Glauber dynamics of the Ising antiferromagnet on the stack of kagome layers

Every site of the stack of kagome layers (each site has 4 in-plane bonds and 2 interlayer bonds) has a spin + or −. A configuration's weight has a factor 3/4 per bond with equal spins. At rate 1 each site is redrawn given the rest. Bound the generator's least nonzero decay rate Δ, for all large periodic systems whose sides are multiples of 6 cells.

All bounds and ranges are rounded outwards (lower limits down, upper ones up). The percentage width comes from the printed bounds.

Dobrushin's bound. A one-site difference between two coupled copies heals at rate 1. It spreads to a neighbour no faster than its influence, the total variation by which it changes that neighbour's law. So Δ ≥ 1 − Σ influence. Throughout, outside neighbours are treated as independent, even if shared or adjacent, which only adds cases. A site's law, as one neighbour (the partner) changes, with one row for each value of its odds:
other neighbours | odds +:− without the partner | P(+) if the partner is +, − | influence (decimals rounded up)
in-plane bond:
in-plane +++, interlayer ++ | 243:1024 | 729/4825, 81/337 | 0.0893
in-plane +++, interlayer +− | 27:64 | 81/337, 9/25 | 1008/8425
in-plane +++, interlayer −− | 3:4 | 9/25, 1/2 | 7/50
in-plane ++−, interlayer −− | 4:3 | 1/2, 16/25 | 7/50
in-plane +−−, interlayer −− | 64:27 | 16/25, 256/337 | 1008/8425
in-plane −−−, interlayer −− | 1024:243 | 256/337, 4096/4825 | 0.0893
interlayer bond:
in-plane ++++, interlayer + | 243:1024 | 729/4825, 81/337 | 0.0893
in-plane ++++, interlayer − | 27:64 | 81/337, 9/25 | 1008/8425
in-plane +++−, interlayer − | 3:4 | 9/25, 1/2 | 7/50
in-plane ++−−, interlayer − | 4:3 | 1/2, 16/25 | 7/50
in-plane +−−−, interlayer − | 64:27 | 16/25, 256/337 | 1008/8425
in-plane −−−−, interlayer − | 1024:243 | 256/337, 4096/4825 | 0.0893
Here 1 − (4·0.14 + 2·0.14) gives Δ ≥ 4/25.

Pairs. Minus the generator is a sum H of projectors hₓ = 1 − (conditional average over site x), which commute unless adjacent, so H² ≥ H + Σ{h,h′} over bonds. Also {h,h′} ≥ −c(h + h′), with c the two sites' maximal correlation given the rest. The largest distinct values:
bond | their odds without each other | joint weights | c²
in-plane | 3:4, 3:4 | [[9,16], [16,16]] | 112²/(25·32·25·32) = 49/2500
interlayer | 3:4, 3:4 | [[9,16], [16,16]] | 112²/(25·32·25·32) = 49/2500
So the largest c on each bond equals the largest influence, and this gains nothing on Dobrushin.

The coefficient of h may depend on the other sites, which h leaves alone. An exact check shows {h,h′} + ah + a′h′ ≥ 0 with these a, listed by the site's odds without its partner, for partner +, −:
interlayer bond: 243:1024 → 0.15, 0.078; 1024:243 → 0.078, 0.15; 27:64 → 0.143, 0.111; 64:27 → 0.111, 0.143; 3:4 → 0.149, 0.134; 4:3 → 0.134, 0.149
in-plane bond: 243:1024 → 0.128, 0.082; 1024:243 → 0.082, 0.128; 27:64 → 0.148, 0.11; 64:27 → 0.11, 0.148; 3:4 → 0.147, 0.136; 4:3 → 0.136, 0.147
Over its bonds, a site's a add up, for example, to 0.111 + 0.149 + 0.11 + 3·0.147 = 0.811 amid in-plane +++−, interlayer +−; 2·0.134 + 0.136 + 3·0.136 = 0.812 amid in-plane +++−, interlayer −−; 2·0.149 + 2·0.11 + 2·0.147 = 0.812 amid in-plane ++−−, interlayer ++; 0.134 + 0.134 + 2·0.136 + 2·0.136 = 0.812 amid in-plane ++−−, interlayer +−; 2·0.149 + 2·0.11 + 2·0.147 = 0.812 amid in-plane ++−−, interlayer −−; 2·0.134 + 3·0.136 + 0.136 = 0.812 amid in-plane +−−−, interlayer ++; 0.111 + 0.149 + 0.11 + 3·0.147 = 0.811 amid in-plane +−−−, interlayer +−; 0.078 + 0.143 + 4·0.148 = 0.813 amid in-plane −−−−, interlayer +−. The largest possible sum is 0.813, so Δ ≥ 0.187.

Clusters. A semidefinite program shares the products in H² among the bonds and the connected sets of k sites, so that each set's Σb{h,h′} + Σah is ≥ 0 for every boundary. Then Δ ≥ 1 − Σa, summed over the sets that contain a site.
k | shapes | boundary cases | Δ ≥ (each a constant) | Δ ≥ (each a depends on the neighbours) | unknowns in the latter | seconds
2 | 2 | 42 | 0.159 | 0.191 | 24 | 0.05
3 | 4 | 467 | 0.439 | 0.456 | 145 | 2
Without the positive products of non-neighbours, k = 3 gives 0.456.

Upper bound. Δ ≤ ⟨H²⟩/⟨H⟩ for any test function. Take Σεₓuₓ, with u = 1, −1 on +, − and ε having phases in multiples of π/3 whose differences have mean cosine −1/2 on in-plane bonds and −1 on interlayer bonds (averaging over the pattern's symmetric images gives every such bond that mean). With dₓ = hₓuₓ, the ratio is 1 + 2Σ_bonds Re(ε*ε′)⟨dd′⟩/Σ_sites |ε|²⟨d²⟩. Each average lies between its extremes over all boundary conditions of a surrounding patch:
patch | ⟨d²⟩ | ⟨dd′⟩ in-plane | ⟨dd′⟩ interlayer | Δ ≤
12 sites (0.06 s) | 0.81 to 0.915 | 0.101 to 0.122 | 0.098 to 0.122 | 0.566
14 sites (0.1 s) | 0.827 to 0.91 | 0.103 to 0.121 | 0.1 to 0.122 | 0.554
20 sites (3 s) | 0.852 to 0.903 | 0.107 to 0.119 | 0.106 to 0.12 | 0.529
Per cell, the last is 1 + (−6·0.107 − 6·0.106)/(3·0.903). So 0.456 ≤ Δ ≤ 0.529, a width of 14% of the upper bound.